Choosing N-representability conditions beyond P, Q and G: 8 electrons in 7 orbitals of the molecule CC(N)BF

The molecule C₂H₇BFN (SMILES CC(N)BF, with its heavy atoms numbered from the left). Bond lengths in Å: C1–C2 1.55; C1–H6, C1–H7 1.09. We keep 8 electrons in 7 localized RHF/6-31G* orbitals, and freeze the other 32. Filled in the mean field: 1 = σ(C1–C2), 2 = σ(C1–H7), 3 = σ(C1–H6), 4 = sp(N). Empty: 5 = σ*(C1–C2), 6 = σ*(C1–H6), 7 = σ*(C1–H7).

H = Σ h_pq E_pq + ½ Σ (pq|rs)(E_pq E_rs − δ_qr E_ps), where E_pq = a_p†a_q + b_p†b_q, and a and b annihilate up and down electrons. Our bounds are for this finite model, defined by these rounded integrals, with h_pq = h_qp, (pq|rs) = (qp|rs) = (rs|pq) and all others zero. Repulsion integrals under 15 were replaced by their mean field. All energies are in millihartree.
h11 = −3444, h22 = −3253, h33 = −3294, h44 = −2353, h55 = −2574, h66 = −2444, h77 = −2413, h12 = −120, h13 = −144, h14 = 59, h15 = −259, h16 = −22, h17 = −18, h23 = −142, h24 = −14, h25 = −59, h26 = −56, h27 = −395, h34 = 7, h35 = −57, h36 = −353, h37 = −56, h45 = −88, h47 = −3, h56 = 47, h57 = 50, h67 = 38
(11|11) = 683, (11|22) = 399, (11|33) = 399, (11|44) = 251, (11|55) = 618, (11|66) = 410, (11|77) = 408, (22|22) = 690, (22|33) = 404, (22|44) = 162, (22|55) = 403, (22|66) = 417, (22|77) = 635, (33|33) = 690, (33|44) = 183, (33|55) = 402, (33|66) = 634, (33|77) = 416, (44|44) = 705, (44|55) = 263, (44|66) = 181, (44|77) = 168, (55|55) = 612, (55|66) = 414, (55|77) = 413, (66|66) = 634, (66|77) = 428, (77|77) = 635
(12|12) = 16, (13|13) = 16, (15|15) = 149, (16|16) = 18, (17|17) = 18, (23|23) = 16, (25|25) = 19, (26|26) = 20, (27|27) = 155, (35|35) = 18, (36|36) = 155, (37|37) = 20, (56|56) = 21, (57|57) = 20, (67|67) = 22
(11|13) = 17, (11|25) = 30, (11|27) = 91, (11|35) = 28, (11|36) = 91, (11|45) = 28, (11|67) = −25, (22|12) = 21, (22|15) = 92, (22|16) = −15, (22|17) = 25, (22|23) = 20, (22|36) = 94, (22|37) = 28, (22|45) = 21, (22|47) = 15, (22|56) = −25, (33|13) = 21, (33|15) = 92, (33|16) = 26, (33|17) = −16, (33|23) = 20, (33|26) = 28, (33|27) = 94, (33|45) = 19, (33|57) = −25, (44|15) = −39, (44|27) = 21, (44|45) = −48, (44|47) = −26, (55|25) = 22, (55|27) = 95, (55|35) = 21, (55|36) = 95, (55|45) = 27, (55|67) = −19, (66|15) = 99, (66|16) = 17, (66|26) = 20, (66|27) = 101, (66|45) = 20, (66|57) = −19, (77|15) = 99, (77|17) = 16, (77|36) = 101, (77|37) = 20, (77|45) = 21, (77|56) = −19
(12|25) = 15, (13|35) = 15, (15|27) = 39, (15|36) = 39, (16|56) = 18, (17|57) = 17, (23|26) = 16, (23|37) = 16, (23|67) = 15, (25|57) = 16, (26|67) = 18, (27|36) = 40, (35|56) = 16, (37|67) = 18

How cheaply can we bound the energy E of the lowest singlet to within 0.2? The variational 2-RDM (two-electron reduced density matrix) lower bound, or bootstrap, is a semidefinite program. Its unknowns are the one- and two-body moments (expectation values), and it minimizes ⟨H⟩ under conditions that the true state meets. The moments that it finds, the minimizer, need not be those of any state. They can be taken real, and averaged over spin rotations. We start with the sum rules ⟨N⟩ = 8, ⟨E_pq N⟩ = 8⟨E_pq⟩ and ⟨S²⟩ = 0, and with ⟨O†O⟩ ≥ 0 for every O that removes two electrons (the P condition), adds two (Q) or moves one (G). At each step we try further conditions, going on to larger ones, up to a limit, if none gains much. We shortlist them by their results, and from that list keep the cheapest that meets the target, or else the cheapest that gains at least half as much as the best.

For orbital 1, say, α1 = a1†a1, β1 = b1†b1, α1′ = 1 − α1, n1 = E11, m1 = 2 − n1, S1 is its spin, and d1 projects on double occupation. A configuration lists the number of electrons in each orbital. The upper bound comes from a trial state, here the lowest singlet eigenvector, at −14872.076. Its main configurations, with their weights rounded down, are 2222000 97.4%, 2202020 0.75%, 2022002 0.75%, 0222200 0.68%, 2112011 0.10%, 1212110 0.09%. Numbers are computed in floating point unless they are called proved. Proved bounds are rounded outwards. Unproved energies and gains can be off by 1 in their last digit, as we round them so that they add up. Working uses the printed numbers, an expectation value given without working uses the unrounded moments, and a 0 may be a small number rounded.

Step 1. P, Q and G give −14874.281, which leaves a gap of 2.205. We show a few of the moments, rounded, in units of 10⁻⁴. We mostly pick ones that differ a lot from the trial state's, or that a test below depends on.
moment | meaning | trial state | minimizer
m1m2 | holes in σ(C1–C2) times holes in σ(C1–H7) | 14 | 78
m1m3 | holes in σ(C1–C2) times holes in σ(C1–H6) | 14 | 77
n6n7 | electrons in σ*(C1–H6) times electrons in σ*(C1–H7) | 15 | 85
E31² | a pair from σ(C1–C2) to σ(C1–H6) | 24 | 65
E63² | a pair from σ(C1–H6) to σ*(C1–H6) | −1750 | −1797
E72² | a pair from σ(C1–H7) to σ*(C1–H7) | −1747 | −1793
E76² | a pair from σ*(C1–H6) to σ*(C1–H7) | 30 | 70
Against the trial state, the minimizer changes the terms of H that move no electrons by +3.03. Among the others, it saves most on moving a pair from σ(C1–H6) to σ*(C1–H6) (−0.73), then a pair from σ(C1–H7) to σ*(C1–H7) (−0.71), then a pair from σ(C1–C2) to σ*(C1–C2) (−0.47).
With K = n5 + n6 + n7 electrons excited, ⟨K(K − 1)⟩/⟨K⟩ would be 1 for double excitations alone. It is 1.04 in the trial state and 1.72 in the minimizer, whose excitations come in larger bunches.

Erdahl's T1 condition is ⟨O†O + OO†⟩ ≥ 0 for any sum O of products of three annihilators. The three-body terms cancel. T2 is like T1, but for products of a creator followed by two annihilators. The negative eigenvalues of the whole T1 matrix, over spin orbitals, add up to −642 in those units, with most weight on products of the orbitals 135 (7%), 125 (7%), 267 (7%) and 367 (6%). Those of T2 add up to −3296, led by 7†15 (3%), 6†15 (3%), 3†27 (3%) and 1†27 (3%).

To find the numbered tests, we scan thousands of simple inequalities at the minimizer, and pick a few that it breaks, favouring short ones with a large estimated gain.

(1) This tests the amplitude for moving a pair from σ*(C1–H6) to σ*(C1–H7) with the T2 operators u = E62a7, v = E72a6 and w = E76a2, writing (u,v) for ⟨u†v + vu†⟩.
(u,u) = ⟨n7 + ½ m2n6 − ½ m2n7 − ½ n6n7 − 2 S2·S6⟩ = 192 + ½(81) − ½(365) − ½(85) − 2(6) = −4.5, which is already impossible
(v,v) = ⟨n6 − ½ m2n6 + ½ m2n7 − ½ n6n7 − 2 S2·S7⟩ = 193 − ½(81) + ½(365) − ½(85) − 2(−12) = 316.5
(w,w) = ⟨n6 − ½ m2n6 + ½ m2n7 − ½ n6n7 − 2 S6·S7⟩ = 193 − ½(81) + ½(365) − ½(85) − 2(−6) = 304.5
(u,v) = ⟨−½ E76²⟩ = −½(70) = −35
(u,w) = ⟨−½ E76²⟩ = −½(70) = −35
(v,w) = ⟨−½ n6 + ¼ m2n6 − ¼ m2n7 + ¼ n6n7 − S2·S6 + S2·S7 + S6·S7⟩ = −½(193) + ¼(81) − ¼(365) + ¼(85) − 6 + (−12) + (−6) ≈ −170
For O = 4u + v + w, (O,O) = 16(−4.5) + 316.5 + 304.5 + 8(−35) + 8(−35) + 2(−170) = −351, which is impossible. The trial state gives 312. Mixing in 351/663 ≈ 53% of the trial state would repair it, so alone it can close at most that much of the gap.

(2) This tests the amplitude for moving a pair from σ(C1–C2) to σ(C1–H6) with the T2 operators u = b3†a1a5, v = b5†a5a6 and w = b1†a3a5.
(u,u) = ⟨α1β3′α5 + α1′β3α5′⟩ = ⟨½ m1 − ¼ m1m3 − ¼ m1n5 + ¼ m3n5 + ⅓ S1·S3 + ⅓ S1·S5 + ⅓ S3·S5⟩ = ½(173) − ¼(77) − ¼(328) + ¼(73) + ⅓(2) + ⅓(−11) + ⅓(−3) = −0.5, which is already impossible
(v,v) = ⟨α5β5′α6 + α5′β5α6′⟩ = ⟨½ n5 − d5 + ⅔ S5·S6⟩ = ½(175) − 80 + ⅔(3) = 9.5
(w,w) = ⟨β1′α3α5 + β1α3′α5′⟩ = ⟨½ m3 − ¼ m1m3 + ¼ m1n5 − ¼ m3n5 + ⅓ S1·S3 + ⅓ S1·S5 + ⅓ S3·S5⟩ = ½(194) − ¼(77) + ¼(328) − ¼(73) + ⅓(2) + ⅓(−11) + ⅓(−3) = 137.5
(u,v) = ⟨a6†b3†b5a1⟩ = ⟨⅙ E31E65 + ⅓ E61E35⟩ = ⅙(−4) + ⅓(−3) ≈ −1.7
(u,w) = ⟨−a3†b3†b1a1⟩ = ⟨−½ E31²⟩ = −½(65) = −32.5
(v,w) = ⟨a6†b1†b5a3⟩ = ⟨⅙ E13E65 + ⅓ E63E15⟩ = ⅙(−54) + ⅓(134) ≈ 36
For O = 5u − 3v + 2w, (O,O) = 25(−0.5) + 9(9.5) + 4(137.5) − 30(−1.7) + 20(−32.5) − 12(36) = −408, which is impossible. The trial state gives 184.

Braces limit O to some orbitals. Three sets in braces give the orbitals for each of O's three factors. Doublet or quartet limits O to that spin. We can ask that a few orbitals have a positive reduced density matrix, with only the electron numbers and spins that the other orbitals can complete. Its higher moments are new unknowns, shared with any other condition on those orbitals.
A condition's cost is its number of Lagrange multipliers: one for an equation or inequality, and r(r + 1)/2 for each spin block with r rows, which makes 3724 for P, Q and G. Its least eigenvalue is that of its matrix at the current minimizer, in the moments' units, with a row for each distinct product of operators. Its gain is the rise in the bound when we add it and solve again. A density matrix has a row for each allowed state. Higher moments are chosen to make the least eigenvalue as large as possible, even where kept conditions share them.
To search for good orbitals for a type of condition, we estimate the gains of many choices, solve with up to three of the most promising, and list the best. Other candidates may just take the orbitals of a numbered test. In all we solve with 15 conditions, and list 7.
condition | cost | least eigenvalue | gain
(1) alone | 1 | – | 0.032
quartet T2 on {1,2,7} | 45 | −8.0 | 0.122
density matrix of {1,2,5} | 105 | −0.91 | 0.291
T1 on {2,3}{2,6,7}{3,6,7} | 181 | −10 | 0.460
T2 on {1,3,5}†{5}{1,3,6} | 216 | −11 | 0.185
density matrices of {1,2,5}, {2,6,7} and {3,6,7} | 315 | −1.2 | 0.625
T2 on {1,2,5} | 423 | −9.4 | 0.120
We keep T1 on {2,3}{2,6,7}{3,6,7}, and the gap falls to 1.745.

Step 2.
moment | meaning | trial state | minimizer
m1m2 | holes in σ(C1–C2) times holes in σ(C1–H7) | 14 | 78
m1n5 | holes in σ(C1–C2) times electrons in σ*(C1–C2) | 301 | 328
m2n5 | holes in σ(C1–H7) times electrons in σ*(C1–C2) | 16 | 81
E21² | a pair from σ(C1–C2) to σ(C1–H7) | 25 | 65
E63² | a pair from σ(C1–H6) to σ*(C1–H6) | −1750 | −1787
⟨K(K − 1)⟩/⟨K⟩ is 1.66, against 1.04 in the trial state.

The negative eigenvalues of T1 add up to −520, led by 135 (9%), 125 (9%), 267 (8%) and 367 (8%). Those of T2 add up to −2584, led by 7†15 (4%), 6†15 (3%), 1†27 (3%) and 1†36 (3%).

(3) This tests the amplitude for moving a pair from σ(C1–C2) to σ(C1–H7) with the T2 operators u = a2†a1a5 and v = b1†b2a5.
(u,u) = ⟨α1α2′α5 + α1′α2α5′⟩ = ⟨½ m1 − ¼ m1m2 − ¼ m1n5 + ¼ m2n5 − ⅓ S1·S2 + ⅓ S1·S5 − ⅓ S2·S5⟩ = ½(174) − ¼(78) − ¼(328) + ¼(81) − ⅓(2) + ⅓(−11) − ⅓(−2) ≈ 2.1
(v,v) = ⟨β1′β2α5 + β1β2′α5′⟩ = ⟨½ m2 − ¼ m1m2 + ¼ m1n5 − ¼ m2n5 − ⅓ S1·S2 + ⅓ S1·S5 − ⅓ S2·S5⟩ = ½(190) − ¼(78) + ¼(328) − ¼(81) − ⅓(2) + ⅓(−11) − ⅓(−2) ≈ 134
(u,v) = ⟨a2†b2†b1a1⟩ = ⟨½ E21²⟩ = ½(65) = 32.5
For O = 5u − v, (O,O) = 25(2.1) + 134 − 10(32.5) = −138.5, which is impossible. The trial state gives 90.

(4) This tests the amplitude for moving a pair from σ(C1–C2) to σ(C1–H7) with the T2 operators u = E21a5, v = E25a1 and w = E12a5.
(u,u) = ⟨m1 − ½ m1m2 − ½ m1n5 + ½ m2n5 − 2 S1·S2⟩ = 8
(v,v) = ⟨m1 − ½ m1m2 − ½ m1n5 + ½ m2n5 − 2 S2·S5⟩ = 17
(w,w) = ⟨m2 − ½ m1m2 + ½ m1n5 − ½ m2n5 − 2 S1·S2⟩ = 272
(u,v) = ⟨−½ m1 + ¼ m1m2 + ¼ m1n5 − ¼ m2n5 + S1·S2 − S1·S5 + S2·S5⟩ = 5
(u,w) = ⟨E21²⟩ = 65
(v,w) = ⟨−½ E21²⟩ = −33
For O = 5u − 2v − w, (O,O) = 25(8) + 4(17) + 272 − 20(5) − 10(65) + 4(−33) = −342, which is impossible. The trial state gives 332.

We solve with 19 conditions, and list 9.
condition | cost | least eigenvalue | gain
(3) with any coefficients | 3 | −5.4 | 0.088
quartet T1 on {1,3,5,6,7} | 55 | −5.1 | 0.122
density matrix of {1,2,5} | 105 | −0.84 | 0.236
T1 on {1}{3,5,7}{1,2,3,5,7} | 192 | −10 | 0.308
(3) for every choice of orbitals | 210 | – | 0.226
T1 on {1,2,3,5} | 220 | −11 | 0.469
quartet T2 on {1,5,6,7} | 300 | −11 | 0.339
density matrices of {1,2,5}, {2,6,7} and {3,6,7} | 315 | −0.84 | 0.279
T2 on {1,2,5} | 423 | −7.3 | 0.163
The last addition has raised the gain of T2 on {1,2,5} from 0.120 to 0.163. We keep the density matrix of {1,2,5}, and the gap falls to 1.509.

Step 3.
moment | meaning | trial state | minimizer
m1m3 | holes in σ(C1–C2) times holes in σ(C1–H6) | 14 | 88
m3n5 | holes in σ(C1–H6) times electrons in σ*(C1–C2) | 16 | 91
n5n6 | electrons in σ*(C1–C2) times electrons in σ*(C1–H6) | 13 | 82
E63² | a pair from σ(C1–H6) to σ*(C1–H6) | −1750 | −1788
E65² | a pair from σ*(C1–C2) to σ*(C1–H6) | 26 | 69
⟨K(K − 1)⟩/⟨K⟩ is 1.62, against 1.04 in the trial state.

The negative eigenvalues of T1 add up to −455, led by 125 (10%), 367 (10%), 135 (10%) and 267 (8%). Those of T2 add up to −2172, led by 6†15 (4%), 1†36 (4%), 7†15 (3%) and 5†36 (3%).

(5) This tests the amplitude for moving a pair from σ*(C1–C2) to σ*(C1–H6) with the T2 operators u = E65a1, v = E61a5, w = E56a1 and x = n7a5.
(u,u) = ⟨n5 − ½ m1n5 + ½ m1n6 − ½ n5n6 − 2 S5·S6⟩ = 12
(v,v) = ⟨n5 − ½ m1n5 + ½ m1n6 − ½ n5n6 − 2 S1·S6⟩ = 21
(w,w) = ⟨n6 + ½ m1n5 − ½ m1n6 − ½ n5n6 − 2 S5·S6⟩ = 264
(x,x) = ⟨n7 + 2 d7⟩ = 354
(u,v) = ⟨−½ n5 + ¼ m1n5 − ¼ m1n6 + ¼ n5n6 − S1·S5 + S1·S6 + S5·S6⟩ = 4
(u,w) = ⟨E65²⟩ = 69
(u,x) = ⟨−½ E61n7⟩ = 34
(v,w) = ⟨−½ E65²⟩ = −34
(v,x) = ⟨E61n7⟩ = −68
(w,x) = 0
For O = 6u − 4v − 2w − x, (O,O) = 36(12) + 16(21) + 4(264) + 354 − 48(4) − 24(69) − 12(34) + 16(−34) + 8(−68) + 4(0) = −1166, which is impossible. The trial state gives 1173.

We solve with 15 conditions, and list 7.
condition | cost | least eigenvalue | gain
(5) with any coefficients | 10 | −21 | 0.072
quartet T2 on {1,3,5} | 45 | −8.6 | 0.159
density matrix of {1,3,5} | 105 | −1.1 | 0.229
T1 on {1,2,3,5} | 220 | −7.0 | 0.275
T2 on {1,3,5} | 423 | −8.6 | 0.164
T1 on {1,3}{1,5,6,7}{1,5,6,7} | 451 | −14 | 0.487
quartet T1 | 630 | −6.7 | 0.190
We keep T1 on {1,2,3,5}, and the gap falls to 1.234.

Step 4.
moment | meaning | trial state | minimizer
m1m3 | holes in σ(C1–C2) times holes in σ(C1–H6) | 14 | 83
m2m3 | holes in σ(C1–H7) times holes in σ(C1–H6) | 16 | 64
m3n5 | holes in σ(C1–H6) times electrons in σ*(C1–C2) | 16 | 86
E63² | a pair from σ(C1–H6) to σ*(C1–H6) | −1750 | −1786
E61m2 | an electron from σ(C1–C2) to σ*(C1–H6), times holes in σ(C1–H7) | −3 | −73
Against the trial state, the minimizer changes the terms of H that move no electrons by +2.45. Among the others, it saves most on moving a pair from σ(C1–H6) to σ*(C1–H6) (−0.57), then a pair from σ(C1–H7) to σ*(C1–H7) (−0.51), then a pair from σ(C1–C2) to σ*(C1–C2) (−0.33).
⟨K(K − 1)⟩/⟨K⟩ is 1.61, against 1.04 in the trial state.

The negative eigenvalues of T1 add up to −368, led by 125 (11%), 367 (11%), 135 (10%) and 267 (10%). Those of T2 add up to −1792, led by 7†15 (3%), 6†15 (3%), 2†36 (3%) and 1†36 (3%).

(6) This tests the amplitude for moving an electron from σ(C1–C2) to σ*(C1–H6) with the T2 operators u = b2†a3a6, v = b2†a1a3 and w = b3†a2a6.
(u,u) = ⟨β2′α3α6 + β2α3′α6′⟩ = ⟨½ m3 − ¼ m2m3 + ¼ m2n6 − ¼ m3n6 + ⅓ S2·S3 + ⅓ S2·S6 + ⅓ S3·S6⟩ = ½(190) − ¼(64) + ¼(66) − ¼(351) + ⅓(−4) + ⅓(3) + ⅓(−15) ≈ 2.4
(v,v) = ⟨α1β2′α3 + α1′β2α3′⟩ = ⟨½ m2 − ¼ m1m2 + ¼ m1m3 − ¼ m2m3 + ⅓ S1·S2 + ⅓ S1·S3 + ⅓ S2·S3⟩ = ½(189) − ¼(54) + ¼(83) − ¼(64) + ⅓(−1) + ⅓(0) + ⅓(−4) ≈ 84
(w,w) = ⟨α2β3′α6 + α2′β3α6′⟩ = ⟨½ m2 − ¼ m2m3 − ¼ m2n6 + ¼ m3n6 + ⅓ S2·S3 + ⅓ S2·S6 + ⅓ S3·S6⟩ = ½(189) − ¼(64) − ¼(66) + ¼(351) + ⅓(−4) + ⅓(3) + ⅓(−15) ≈ 144
(u,v) = ⟨−a6†a1β2′ + a6†a1α3′⟩ = ⟨−⅓ E61m2 + ⅙ E61m3 + ⅙ E62E21 + ⅙ E63E31⟩ = −⅓(−73) + ⅙(9) + ⅙(−27) + ⅙(3) ≈ 21.8
(u,w) = ⟨−a3†b3†b2a2⟩ = ⟨−½ E32²⟩ = −½(38) = −19
(v,w) = 0
For O = 6u − v + w, (O,O) = 36(2.4) + 84 + 144 − 12(21.8) + 12(−19) − 2(0) ≈ −175, which is impossible. The trial state gives 138. So alone it can close at most 175/313 ≈ 56% of the gap.

We solve with 24 conditions, and list 12.
condition | cost | least eigenvalue | gain
(6) alone | 1 | – | 0.060
(6) with any coefficients | 6 | −5.2 | 0.070
T2 on {1,2} | 39 | 9.4 | 0.000
quartet T1 on {1,3,5,6,7} | 55 | −4.6 | 0.092
T1 on {5}{1,2,3}{1,6,7} | 189 | −7.4 | 0.114
quartet T2 on {1,2,3,6} | 300 | −7.1 | 0.148
density matrices of {1,3,6}, {2,6,7} and {3,5,6} | 315 | −0.61 | 0.122
T1 on {1,3}{1,5,6,7}{1,5,6,7} | 451 | −11 | 0.239
quartet T1 | 630 | −6.2 | 0.164
T1 on {1,2,3,6,7} | 875 | −8.7 | 0.416
T1 on {1,5,7}{5,6,7}{1,2,3,6,7} | 1312 | −15 | 0.409
T2 on {1,5,6,7}†{2,3}{2,3,6,7} | 1386 | −9.6 | 0.193
We keep T1 on {1,3}{1,5,6,7}{1,5,6,7}, and the gap falls to 0.995.

Step 5.
moment | meaning | trial state | minimizer
m1n7 | holes in σ(C1–C2) times electrons in σ*(C1–H7) | 16 | 50
m2m3 | holes in σ(C1–H7) times holes in σ(C1–H6) | 16 | 44
m2n5 | holes in σ(C1–H7) times electrons in σ*(C1–C2) | 16 | 50
E63² | a pair from σ(C1–H6) to σ*(C1–H6) | −1750 | −1779
E71m3 | an electron from σ(C1–C2) to σ*(C1–H7), times holes in σ(C1–H6) | −3 | −53
⟨K(K − 1)⟩/⟨K⟩ is 1.37, against 1.04 in the trial state.

The negative eigenvalues of T1 add up to −199, led by 267 (8%), 157 (7%), 257 (7%) and 125 (7%). Those of T2 add up to −947, led by 3†27 (3%), 7†27 (3%), 2†15 (3%) and 1†27 (3%).

(7) This tests the amplitude for moving a pair from σ(C1–H7) to σ(C1–H6) with the T2 operators u = b3†a2a7, v = b2†a3a7 and w = b3†a1a2.
(u,u) = ⟨α2β3′α7 + α2′β3α7′⟩ = ⟨½ m2 − ¼ m2m3 − ¼ m2n7 + ¼ m3n7 + ⅓ S2·S3 + ⅓ S2·S7 + ⅓ S3·S7⟩ = ½(188) − ¼(44) − ¼(348) + ¼(47) + ⅓(−3) + ⅓(−15) + ⅓(1) ≈ 2.1
(v,v) = ⟨β2′α3α7 + β2α3′α7′⟩ = ⟨½ m3 − ¼ m2m3 + ¼ m2n7 − ¼ m3n7 + ⅓ S2·S3 + ⅓ S2·S7 + ⅓ S3·S7⟩ = ½(189) − ¼(44) + ¼(348) − ¼(47) + ⅓(−3) + ⅓(−15) + ⅓(1) ≈ 153
(w,w) = ⟨α1α2β3′ + α1′α2′β3⟩ = ⟨½ m3 + ¼ m1m2 − ¼ m1m3 − ¼ m2m3 + ⅓ S1·S2 + ⅓ S1·S3 + ⅓ S2·S3⟩ = ½(189) + ¼(46) − ¼(46) − ¼(44) + ⅓(−1) + ⅓(−1) + ⅓(−3) ≈ 82
(u,v) = ⟨−a3†b3†b2a2⟩ = ⟨−½ E32²⟩ = −½(35) = −17.5
(u,w) = ⟨a7†a1α2′ − a7†a1β3′⟩ = ⟨⅙ E71m2 − ⅓ E71m3 + ⅙ E72E21 + ⅙ E73E31⟩ = ⅙(6) − ⅓(−53) + ⅙(0) + ⅙(−26) ≈ 14.3
(v,w) = 0
For O = 8u + v − w, (O,O) = 64(2.1) + 153 + 82 + 16(−17.5) − 16(14.3) − 2(0) ≈ −139, which is impossible. The trial state gives 134.

We solve with 15 conditions, and list 7.
condition | cost | least eigenvalue | gain
(7) with any coefficients | 6 | −2.1 | 0.038
density matrix of {1,2,7} | 105 | −0.31 | 0.059
T2 on {2,3}†{1,7}{2,3} | 172 | −2.2 | 0.041
density matrices of {1,2,7}, {2,5,7}, {2,6,7} and {3,6,7} | 420 | −0.31 | 0.098
T1 on {1,2,3,6,7} | 875 | −3.9 | 0.323
quartet T2 on {1,2,3,6,7} | 1275 | −5.3 | 0.346
T1 on {1,2,3}{1,5,6}{2,3,5,6,7} | 1602 | −7.6 | 0.283
We keep T1 on {1,2,3,6,7}, and the gap falls to 0.672.

Step 6.
moment | meaning | trial state | minimizer
m1m3 | holes in σ(C1–C2) times holes in σ(C1–H6) | 14 | 46
m1n6 | holes in σ(C1–C2) times electrons in σ*(C1–H6) | 16 | 49
m2n5 | holes in σ(C1–H7) times electrons in σ*(C1–C2) | 16 | 48
E63² | a pair from σ(C1–H6) to σ*(C1–H6) | −1750 | −1774
E72² | a pair from σ(C1–H7) to σ*(C1–H7) | −1747 | −1769
⟨K(K − 1)⟩/⟨K⟩ is 1.37, against 1.04 in the trial state.

The negative eigenvalues of T1 add up to −164, led by 125 (10%), 135 (8%), 356 (7%) and 257 (7%). Those of T2 add up to −709, led by 5†27 (5%), 2†15 (4%), 7†15 (4%) and 1†27 (3%).

T2′ extends T2 by letting each of its two squares add its own single annihilators, on any of the same orbitals, to O.
We solve with 31 conditions, and list 12. From a long list like this one we also drop some at random, but never the best of all.
condition | cost | least eigenvalue | gain
density matrix of {2,5,7} | 105 | −0.09 | 0.016
T2 on {1,3,5} | 423 | −0.17 | 0.001
quartet T1 | 630 | −3.3 | 0.026
quartet T2 on {1,2,3,6,7} | 1275 | −2.1 | 0.108
T1 on {1,2,6}{1,5,6,7}{1,3,5,6,7} | 1675 | −7.3 | 0.094
T1 on {1,3,5}{1,2,3,6,7}{2,3,5,6,7} | 2143 | −8.4 | 0.150
T1 on {1,2,3,5,6,7} | 2695 | −9.0 | 0.232
quartet T2 on {1,2,3,5,6,7} | 4095 | −9.2 | 0.227
quartet T2 on {1,2,3,6,7}†{1,3,4,5,6,7}{2,3,4,5,6,7} | 5565 | −6.7 | 0.188
all of T1 | 6958 | −9.1 | 0.245
T2′ on {1,3,5,6,7} | 10455 | −8.1 | 0.169
T2′ on {2,3,4,5,6,7}†{1,2,3,5,6}{1,2,5,6,7} | 27966 | −16 | 0.420
We keep T1 on {1,2,3,5,6,7}, and the gap falls to 0.440.

Step 7.
moment | meaning | trial state | minimizer
m2n6 | holes in σ(C1–H7) times electrons in σ*(C1–H6) | 18 | 32
m3n7 | holes in σ(C1–H6) times electrons in σ*(C1–H7) | 18 | 32
n6n7 | electrons in σ*(C1–H6) times electrons in σ*(C1–H7) | 15 | 31
E63² | a pair from σ(C1–H6) to σ*(C1–H6) | −1750 | −1766
E72² | a pair from σ(C1–H7) to σ*(C1–H7) | −1747 | −1763
Against the trial state, the minimizer changes the terms of H that move no electrons by +1.01. Among the others, it saves most on moving a pair from σ(C1–H6) to σ*(C1–H6) (−0.26), then a pair from σ(C1–H7) to σ*(C1–H7) (−0.25), then two electrons from σ(C1–C2) and σ(C1–H7) to σ*(C1–C2) and σ*(C1–H7) (−0.19).

The negative eigenvalues of T1 add up to −2, led by 155 (19%), 237 (8%), 277 (7%) and 115 (6%). Those of T2 add up to −134, led by 7†27 (7%), 6†36 (7%), 2†27 (5%) and 3†36 (5%).

condition | cost | least eigenvalue | gain
quartet T1 | 630 | −0.02 | 0.000
all of T1 | 6958 | −0.24 | 0.013
quartet T2 | 10878 | −1.3 | 0.090
T2′ on {2,3,4,5,6,7}†{1,2,3,5,6}{1,2,5,6,7} | 27966 | −6.3 | 0.201
The last addition has cut the gain of quartet T1 from 0.026 to 0.000. We keep T2′ on {2,3,4,5,6,7}†{1,2,3,5,6}{1,2,5,6,7}, and the gap falls to 0.239.

In one more step we solve with 3 conditions, but the one that we would keep narrows the gap by only 1%. We stop without it.

These seven additions cost 32493, and fall short of the target. Leaving out each addition in turn would lose 0.000, 0.000, 0.000, 0.000, 0.000, 0.013 and 0.201. For comparison, P, Q and G would leave 0.427 with all of T1 at a cost of 6958, or 0.029 with all of T2′ at a cost of 74781.

For the conditions that we kept, the Lagrange multipliers write H as a constant plus terms with nonnegative expectation values (a sum-of-squares certificate, too long to print). Rounding them and the trial state, checking in exact arithmetic and rounding the result outwards proves −14872.316 ≤ E ≤ −14872.076.
Evaluating the certificate in the trial state shows where the remaining gap is, rounded so as to add up: 0.005 in P, 0.009 in Q, 0.110 in G, 0.008 in T1 on {1,2,3,5,6,7} and 0.107 in T2′ on {2,3,4,5,6,7}†{1,2,3,5,6}{1,2,5,6,7}. The other conditions have under 0.001 each.